Densest packings on the quartz net that avoid given separations

The infinite quartz net has sites (1,0,0), (0,1,1), (1,1,2), repeated with periods (2,0,0), (0,2,0) and (0,0,3), with metric R² = 2x² + 2xy + 2y² + z². Each site has an occupation n = 0 or 1. Pairs fall into symmetry classes, and no two particles may form a pair of an excluded class.

class | R² | example | pairs per site
1 | 3 | (1,0,0) to (0,1,1) | 2
3 | 7 | (−1,0,0) to (0,1,1) | 2
4 | 8 | (1,0,0) to (1,2,0), ends share 1 class-1 neighbour | 2
6 | 10 | (1,0,0) to (−1,1,2) | 2
7 | 15 | (3,0,0) to (0,1,1) | 4

Bound the greatest density θ of this hard-core gas, over all configurations, when the excluded classes are {1, 3}, {1, 3, 4}, {1, 3, 4, 6} or {1, 3, 4, 6, 7}.

An inequality that holds in every state of a small cluster can be averaged over all the cluster's symmetry images. That makes it a linear constraint on θ = ⟨n⟩ in any configuration, periodic or not. Below, a, b, c, … are the values on a cluster's sites, in order, and brackets give the classes of their pairs.

Excluding {1, 3}.
On the pair a (1,0,0), b (0,1,1) [excluded], ⟨(1−a)(1−b)⟩ = 1 − 2θ ≥ 0. Hence θ ≤ 1/2.
With particles only where z ≡ 0 mod 2 (6-site cell, space group P6₄22), θ = 1/2 is attained.

Excluding {1, 3, 4}.
On the triangle a (1,0,0), b (−1,2,0), c (0,1,1) [all pairs excluded], only one particle fits, so 1 − 3θ ≥ 0. Hence θ ≤ 1/3.
On the tetrahedron a (1,0,0), b (1,2,0), c (0,1,1), d (2,1,1) [all pairs excluded], only one particle fits, so 1 − 4θ ≥ 0. Hence θ ≤ 1/4.
With particles only at (1,0,0), (3,0,0), (1,1,2), (3,3,2), (0,1,4), (0,3,4), with periods (4,0,0), (0,4,0), (0,0,6) (24-site cell, space group P6₄22), θ = 1/4 is attained.

Excluding {1, 3, 4, 6}.
On a (1,−2,0), b (−1,0,0), c (1,0,0), d (−1,2,0), e (0,−1,1), f (2,−1,1), g (−2,1,1), k (0,1,1), l (−1,−1,2), m (1,−1,2), o (−1,1,2), p (1,1,2), r (1,−2,3), s (−1,0,3), t (1,0,3), u (−1,2,3), add these lines, whose means follow the arrows:
  −(b + c + s + t) − 2(e + f + g + k + l + m + o + p) → −20θ
  bl + cp + ft + gs − (bo + cm + es + kt) → 0, in a further class 2, with R² = 6
  2(bf + cg + lt + ps) − 2(ak + de + mu + or) → 0, in a further class 7, with R² = 15
  2(at + br + cu + ds) − 2(as + bu + cr + dt) → 0, in a further class 8, with R² = 17
Over 195 allowed states the least sum is −4, so 1 − 5θ ≥ 0. Hence θ ≤ 1/5.
With particles only at (−1,0,0), (1,0,0), (3,0,0), (2,3,1), (−1,3,2), with periods (0,0,3), (6,0,0), (0,6,0) (27-site cell, space group C222), θ = 5/27, which is 2/135 short.

Excluding {1, 3, 4, 6, 7}.
On a (0,1,−2), b (2,1,−2), c (1,−1,−1), d (1,1,−1), e (1,3,−1), f (1,0,0), g (3,0,0), k (−1,2,0), l (1,2,0), m (2,−1,1), o (0,1,1), p (2,1,1), r (0,3,1), s (−1,1,2), t (1,1,2), u (3,1,2), v (1,0,3), w (1,2,3), add:
  2(a + b + v + w) − 2(c + e + f + g + k + l + m + o + p + r + s + u) − 4(d + t) → −24θ
  2(cm + do + dp + er + ft + gu + ks + lt) − 2(af + ak + bg + bl + mv + ov + pw + rw) → 0, in class 2
  4dt − (ao + bp + fv + lw) → 0, in a further class 5, with R² = 9
  2(ct + ds + du + et) − 2(ap + bo + fw + lv) → 0, in class 8
  2(cs + eu) − (ar + bm + gv + kw) → 0, in a further class 8′, with R² = 17
Over 267 allowed states the least sum is −4, so 1 − 6θ ≥ 0. Hence θ ≤ 1/6.
With particles only where y + 2z ≡ 0 mod 4 (6-site cell, space group I222), θ = 1/6 is attained.

excluded classes | sites in the largest cluster that the bound uses | upper bound | packing's density | gap relative to that density
{1, 3} | 2 | 1/2 | 1/2 | 0
{1, 3, 4} | 4 | 1/4 | 1/4 | 0
{1, 3, 4, 6} | 16 | 1/5 | 5/27 | 8.0%
{1, 3, 4, 6, 7} | 18 | 1/6 | 1/6 | 0